Ground-state bootstrap of an anharmonic well in a magnetic field

A spinless particle of unit mass and charge moves in ℝ², with ħ = 1, in a uniform field B = 1 across the plane. H = ½(p − A)² + V, with A = ½B(−y, x) and
  V = (x² + y²) + 0.25(x² + y²)² + 0.25(x² + y²)³ − 0.5x + 3x².
Bound the ground energy E₀ on both sides.

Bounds, including those on V and trial energies, are rounded outwards (lower ones down, upper ones up). Widths and growth factors come from the printed numbers.

Expanded,
  H = 0.5p_x² + 0.5p_y² − 0.5xp_y + 0.5yp_x + 0.25x⁶ + 0.75x⁴y² + 0.75x²y⁴ + 0.25y⁶ + 0.25x⁴ + 0.5x²y² + 0.25y⁴ + 4.125x² + 1.125y² − 0.5x.
Means are averaged over the symmetry y → −y with complex conjugation. The equations of motion are
  i[H, x] = p_x + 0.5y
  i[H, y] = p_y − 0.5x
  i[H, p_x] = 0.5p_y − 1.5x⁵ − 3x³y² − 1.5xy⁴ − x³ − xy² − 8.25x + 0.5
  i[H, p_y] = −0.5p_x − 1.5x⁴y − 3x²y³ − 1.5y⁵ − x²y − y³ − 2.25y
and stationarity gives
  O = y: ⟨p_y⟩ − 0.5⟨x⟩ = 0
  O = p_x: 0.5⟨p_y⟩ − 1.5⟨x⁵⟩ − 3⟨x³y²⟩ − 1.5⟨xy⁴⟩ − ⟨x³⟩ − ⟨xy²⟩ − 8.25⟨x⟩ + 0.5 = 0
  O = xy: ⟨xp_y⟩ + ⟨yp_x⟩ − 0.5⟨x²⟩ + 0.5⟨y²⟩ = 0
  O = xp_x: ⟨p_x²⟩ + 0.5⟨xp_y⟩ + 0.5⟨yp_x⟩ − 1.5⟨x⁶⟩ − 3⟨x⁴y²⟩ − 1.5⟨x²y⁴⟩ − ⟨x⁴⟩ − ⟨x²y²⟩ − 8.25⟨x²⟩ + 0.5⟨x⟩ = 0
  O = yp_y: ⟨p_y²⟩ − 0.5⟨xp_y⟩ − 0.5⟨yp_x⟩ − 1.5⟨x⁴y²⟩ − 3⟨x²y⁴⟩ − 1.5⟨y⁶⟩ − ⟨x²y²⟩ − ⟨y⁴⟩ − 2.25⟨y²⟩ = 0
No operator lowers the ground energy, so ⟨O†[H, O]⟩ ≥ 0:
  O = x − iy: −⟨xp_y⟩ + ⟨yp_x⟩ + 0.5⟨x²⟩ + 0.5⟨y²⟩ + 1 ≥ 0
  O = p_x + ip_y: −0.5⟨p_x²⟩ − 0.5⟨p_y²⟩ + 1.5⟨x⁵p_y⟩ − 1.5⟨x⁴yp_x⟩ + 3⟨x³y²p_y⟩ − 3⟨x²y³p_x⟩ + 1.5⟨xy⁴p_y⟩ − 1.5⟨y⁵p_x⟩ + ⟨x³p_y⟩ − ⟨x²yp_x⟩ + ⟨xy²p_y⟩ − ⟨y³p_x⟩ + 8.25⟨xp_y⟩ − 2.25⟨yp_x⟩ − 0.5⟨p_y⟩ + 4.5⟨x⁴⟩ + 9⟨x²y²⟩ + 4.5⟨y⁴⟩ + 2⟨x²⟩ + 2⟨y²⟩ + 5.25 ≥ 0
  O = p_x − ip_y: 0.5⟨p_x²⟩ + 0.5⟨p_y²⟩ − 1.5⟨x⁵p_y⟩ + 1.5⟨x⁴yp_x⟩ − 3⟨x³y²p_y⟩ + 3⟨x²y³p_x⟩ − 1.5⟨xy⁴p_y⟩ + 1.5⟨y⁵p_x⟩ − ⟨x³p_y⟩ + ⟨x²yp_x⟩ − ⟨xy²p_y⟩ + ⟨y³p_x⟩ − 8.25⟨xp_y⟩ + 2.25⟨yp_x⟩ + 0.5⟨p_y⟩ + 4.5⟨x⁴⟩ + 9⟨x²y²⟩ + 4.5⟨y⁴⟩ + 2⟨x²⟩ + 2⟨y²⟩ + 5.25 ≥ 0
  O = p_x − ix: −⟨p_x²⟩ + 0.5⟨xp_y⟩ − 0.5⟨yp_x⟩ − 1.5⟨x⁶⟩ − 3⟨x⁴y²⟩ − 1.5⟨x²y⁴⟩ + 2.75⟨x⁴⟩ + 3.5⟨x²y²⟩ + 0.75⟨y⁴⟩ − 6.75⟨x²⟩ + 0.5⟨y²⟩ + 0.5⟨x⟩ + 4.625 ≥ 0
  O = p_y − iy: −⟨p_y²⟩ + 0.5⟨xp_y⟩ − 0.5⟨yp_x⟩ − 1.5⟨x⁴y²⟩ − 3⟨x²y⁴⟩ − 1.5⟨y⁶⟩ + 0.75⟨x⁴⟩ + 3.5⟨x²y²⟩ + 2.75⟨y⁴⟩ + 0.5⟨x²⟩ − 0.75⟨y²⟩ + 1.625 ≥ 0
Products of x and p are Weyl-ordered.

The lowest Landau level and V ≥ −0.016, which a sum of squares proves, give E₀ ≥ 0.484. With mixed moments, H equals 2.35 + v†Gv, where the positive pivots of G's Gaussian elimination show that it is a sum of squares:
  v = (p_y, ip_x, iy³, ix²y, x³, iy, x, 1), G = [0.5, −0.0963, −0.1787, −0.3132, 0, −0.8573, −0.25, 0; −0.0963, 0.5, 0, 0, 0.0788, 0.25, 1.518, −0.0797; −0.1787, 0, 0.25, 0.375, −0.00563, 0.125, −0.0157, 0.0057; −0.3132, 0, 0.375, 0.75, −0.0099, 0.25, −0.0275, 0.00998; 0, 0.0788, −0.00563, −0.0099, 0.25, 0.0139, 0.125, 0; −0.8573, 0.25, 0.125, 0.25, 0.0139, 1.6611, 0.688, −0.01406; −0.25, 1.518, −0.0157, −0.0275, 0.125, 0.688, 4.6746, −0.25; 0, −0.0797, 0.0057, 0.00998, 0, −0.01406, −0.25, 0.0253], pivots ≈ 0.50, 0.48, 0.18, 0.18, 0.24, 0.0041, 0.0059, 0.011
So E₀ ≥ 2.35.

By themselves, squares O†O with O above weight 3 add nothing, since their leading terms can't cancel. They count in the rows that impose both ⟨O†O⟩ ≥ 0 and ⟨O†[H, O]⟩ ≥ 0. The weights are 1 for x and y and 3 for each momentum. The table has the least and greatest ⟨H⟩ that the constraints allow, for all O up to a weight, from exactly checked semidefinite duals. The width between them is relative to E₀ − min V ≈ 2.40.

constraints | free moments | lower | upper | width | seconds
squares only | 27 | 2.366 | none | — | 0.03
both, weight 3 | 27 | 2.366 | 2.481 | 0.048 | 0.08
both, weight 4 | 48 | 2.3851 | 2.3913 | 0.0026 | 0.3
both, weight 5 | 76 | 2.388283 | 2.38850 | 9.0×10⁻⁵ | 0.9
both, weight 6 | 106 | 2.38835668 | 2.3883582 | 6.3×10⁻⁷ | 4

A trial state with 46 oscillator states a mode gives E₀ ≤ 2.38835714. With constraints left out at weight 4, each bound's distance from the opposite end of the best interval, [2.38835668, 2.38835714], grows by the factor in brackets:

restriction | lower | upper
momenta appear in no product | 2.366 (×6.9) | 2.481 (×31)
no O above weight 3 mixes variables | 2.366 (×6.9) | 2.451 (×21)
⟨O†[H, O]⟩ ≥ 0 only to weight 3, stationarity kept | 2.368 (×6.3) | 2.3916 (×1.1)
⟨O†O⟩ only to weight 3 | 2.370 (×5.6) | 2.480 (×31)

With ⟨H⟩ at most the trial state's energy, the constraints bound other means, beside uncertified values.

mean of | certified at weight 4 | an optimum with squares only
L = xp_y − yp_x | [0.0085, 0.0113] | 0.010
x² + y² | [0.3963, 0.4009] | 0.40
x | [0.05109, 0.05182] | 0.052
x² − y² | [−0.0811, −0.0765] | −0.081
(x² + y²)² | [0.3073, 0.3157] | 0.33

The trial states (x + iy)ᵐ exp(−(x² + y²)/4v) have energies
  m = 0: 0.25/v + 5.25v + 2v² + 12v³ ≤ 2.468 at v = 0.19
  m = 1: 0.5/v − 0.5 + 10.5v + 6v² + 48v³ ≤ 4.636 at v = 0.17
At B = 0, weight 4 and a trial state put the ground energy in [2.3366, 2.3406], so the diamagnetic shift is in [0.04775, 0.05176]. In other fields, at weight 4:

B | E₀ | ⟨xp_y − yp_x⟩
0.5 | [2.3489, 2.3555] | [0.0036, 0.0063]
1.5 | [2.4444, 2.4500] | [0.0133, 0.0166]
2 | [2.5254, 2.5305] | [0.0181, 0.0217]